When does the finite-range well r(1 − r³)² first bind in the s wave? Pointwise and averaged bounds

Take H = −∇² − g v(r) (ħ = 1, mass ½) in the continuum in three dimensions, with v(r) = r(1 − r³)² for r < 1 and v = 0 beyond. Bound states with ℓ = 0 appear at g = g₁, g₂, …. Write the radial function at zero energy as f, and bound g₁ by iterating from f₀ = 1 − r²/3. Compare the start 1 − r⁴/5, and the case of ℓ = 1.

Bounds are rounded outwards (lower ones down, upper ones up), and Temple's parameter ρ is rounded down. Errors and gaps come from the printed numbers.

Let h = Gf be the bounded solution of −h″ − 2h′/r = v f on r ≤ 1 with h′(1) = −h(1), which joins on to the radial function 1/r outside. G has a positive kernel and eigenvalues 1/gⱼ, so g₁ lies between the extremes of f/Gf for any positive f (Collatz–Wielandt). Put fₙ₊₁ = Gfₙ.

v f₀ = r − r³/3 − 2r⁴ + 2r⁶/3 + r⁷ − r⁹/3
f₁ = 193/1980 − r³/12 + r⁵/90 + r⁶/21 − r⁸/108 − r⁹/90 + r¹¹/396
f₀/f₁ has an interior minimum just above 10.17 at r ≈ 0.27, and has its maximum (2/3)/(52/945) = 315/26 ≈ 12.115 at r = 1.
v f₁ = 193r/1980 − 551r⁴/1980 + r⁶/90 + 4321r⁷/13860 − 17r⁹/540 − 239r¹⁰/1260 + 191r¹²/5940 + 22r¹³/315 − 17r¹⁵/1188 − r¹⁶/90 + r¹⁸/396
f₂ = 22681/2494800 − 193r³/23760 + 551r⁶/83160 − r⁸/6480 − 4321r⁹/1247400 + 17r¹¹/71280 + 239r¹²/196560 − 191r¹⁴/1247400 − 11r¹⁵/37800 + r¹⁷/21384 + r¹⁸/30780 − r²⁰/166320
f₁/f₂ has its minimum (193/1980)/(22681/2494800) = 243180/22681 ≈ 10.722 at r = 0, and has its maximum (52/945)/(30367/6002100) = 2311920/212569 ≈ 10.876 at r = 1. Then f₃ is found in the same way, but not written out.

G is symmetric, so aᵢ₊ⱼ = ∫₀¹ r² v fᵢ fⱼ dr depends only on i + j, and each aₖ/aₖ₊₁ is a Rayleigh quotient above g₁.
a₀ = 1/4 − 1/9 − 2/7 + 1/72 + 4/27 + 1/10 − 2/99 − 1/18 + 1/126 = 563/11880 ≈ 0.04739057
a₁ ≈ 0.004373337, a₀/a₁ ≈ 10.83625
a₂ ≈ 0.0004044807, a₁/a₂ ≈ 10.81223
a₃ ≈ 0.00003741648, a₂/a₃ ≈ 10.81023
a₄ ≈ 3.461268×10⁻⁶, a₃/a₄ ≈ 10.81005

Temple's inequality needs a number ρ ≤ g₂. Here Tr G = ∫₀¹ r v dr = 1/9 ≈ 0.11111, so g₁ ≤ a₁/a₂ ≤ 10.82 gives g₂ ≥ 1/(1/9 − 1/10.82) ≥ 53.5. With ρ = 53.5, g₁ ≥ (ρaₖ₊₁ − aₖ)/(ρaₖ₊₂ − aₖ₊₁) if the numerator is positive, and k = 0 gives about 0.186583/0.0172664. The row for fₙ gives the extremes of fₙ₋₁/fₙ, and then Temple's lower and Rayleigh's upper bound from the unrounded moments up to a₂ₙ, each pair with its relative gap.

iterate | least ratio | greatest | gap/g₁ | Temple | Rayleigh | gap/g₁
f₁ | 10.17 | 12.2 | 19% | 10.8061 | 10.8123 | 0.057%
f₂ | 10.721 | 10.877 | 1.4% | 10.810001 | 10.810049 | 0.00044%
f₃ | 10.8003 | 10.8155 | 0.14% | 10.81002894 | 10.81002936 | 3.9×10⁻⁶%

A validated node count gives 10.81002918 < g₁ < 10.81002919, and g₂ ≈ 112.8. Measured from the middle of that interval, the last step divided the least ratio's error by 9.2 and Rayleigh's by 110. Knowing g₂ ≥ 112 would raise Temple's bound at f₂ to 10.81002872, and cut its error from 0.00026% to 4.3×10⁻⁶%.

Starting instead from f₀ = 1 − r⁴/5:
v f₀ = r − 2r⁴ − r⁵/5 + r⁷ + 2r⁸/5 − r¹¹/5
f₁ = 2194/20475 − r³/12 + r⁶/21 + r⁷/280 − r⁹/90 − r¹⁰/275 + r¹³/910
f₀/f₁ has its minimum 1/(2194/20475) = 20475/2194 ≈ 9.3323 at r = 0, and has its maximum (4/5)/(27/440) = 352/27 ≈ 13.037 at r = 1. Indeed f₀ − (20475/2194)f₁ = r³(750750 − 193072r − 429000r³ − 32175r⁴ + 100100r⁶ + 32760r⁷ − 9900r¹⁰)/965360 ≥ 0.
v f₁ = 2194r/20475 − 24377r⁴/81900 + 13163r⁷/40950 + r⁸/280 − 239r¹⁰/1260 − 83r¹¹/7700 + 22r¹³/315 + 2391r¹⁴/200200 − r¹⁶/90 − 146r¹⁷/25025 + r²⁰/910
f₂ = 7095971/704246400 − 1097r³/122850 + 24377r⁶/3439800 − 13163r⁹/3685500 − r¹⁰/30800 + 239r¹²/196560 + 83r¹³/1401400 − 11r¹⁵/37800 − 2391r¹⁶/54454400 + r¹⁸/30780 + 73r¹⁹/4754750 − r²²/460460
f₁/f₂ has its minimum (2194/20475)/(7095971/704246400) ≈ 10.635 at r = 0, and has its maximum (27/440)/(13285863/2366136500) ≈ 10.929 at r = 1.
a₀ = 1/4 − 2/7 − 1/20 + 1/10 + 4/55 + 1/300 − 1/35 − 2/375 + 1/450 = 20327/346500 ≈ 0.05866378
a₁ ≈ 0.005384464, a₀/a₁ ≈ 10.89501
a₂ ≈ 0.0004977574, a₁/a₂ ≈ 10.81745
So a₁/a₂ gives g₁ ≤ 10.8175, an error of 0.069% instead of 0.021%, and f₁/f₂ lies between 10.63 and 10.93, a gap of 2.8% instead of 1.4%.

For ℓ = 1, the radial function is r f, −h″ − 4h′/r = v f with h′(1) = −3h(1), and aᵢ₊ⱼ = ∫₀¹ r⁴ v fᵢ fⱼ dr. From f₀ = 1 − 3r²/5:
v f₀ = r − 3r³/5 − 2r⁴ + 6r⁶/5 + r⁷ − 3r⁹/5
f₁ = 857/29700 − r³/18 + 3r⁵/200 + r⁶/27 − 3r⁸/220 − r⁹/108 + 3r¹¹/770
f₀/f₁ has an interior minimum just above 34.3 at r ≈ 0.22, and has its maximum (2/5)/(527/83160) = 33264/527 ≈ 63.120 at r = 1. Then f₂ is found in the same way, but not written out.
a₀ = 1/6 − 3/20 − 2/9 + 9/250 + 12/55 + 1/12 − 18/325 − 3/35 + 9/400 = 240733/18018000 ≈ 0.01336069
a₁ ≈ 0.000303137889, a₀/a₁ ≈ 44.07465
a₂ ≈ 7.03067327×10⁻⁶, a₁/a₂ ≈ 43.11648
a₃ ≈ 1.63777345×10⁻⁷, a₂/a₃ ≈ 42.92824
a₄ ≈ 3.81882064×10⁻⁹, a₃/a₄ ≈ 42.88689
Tr G = 1/27 ≈ 0.037037 and g₁ ≤ a₁/a₂ ≤ 43.12 allow ρ = 72.2. Temple's quotient at f₂ is about (4.79405×10⁻⁶)/(1.11942×10⁻⁷), so the moments give 42.826 ≤ g₁ ≤ 42.887, while f₁/f₂ lies between 40.0 and 45.2. These gaps are 0.14% and 12% of the node count's g₁ ≈ 42.87.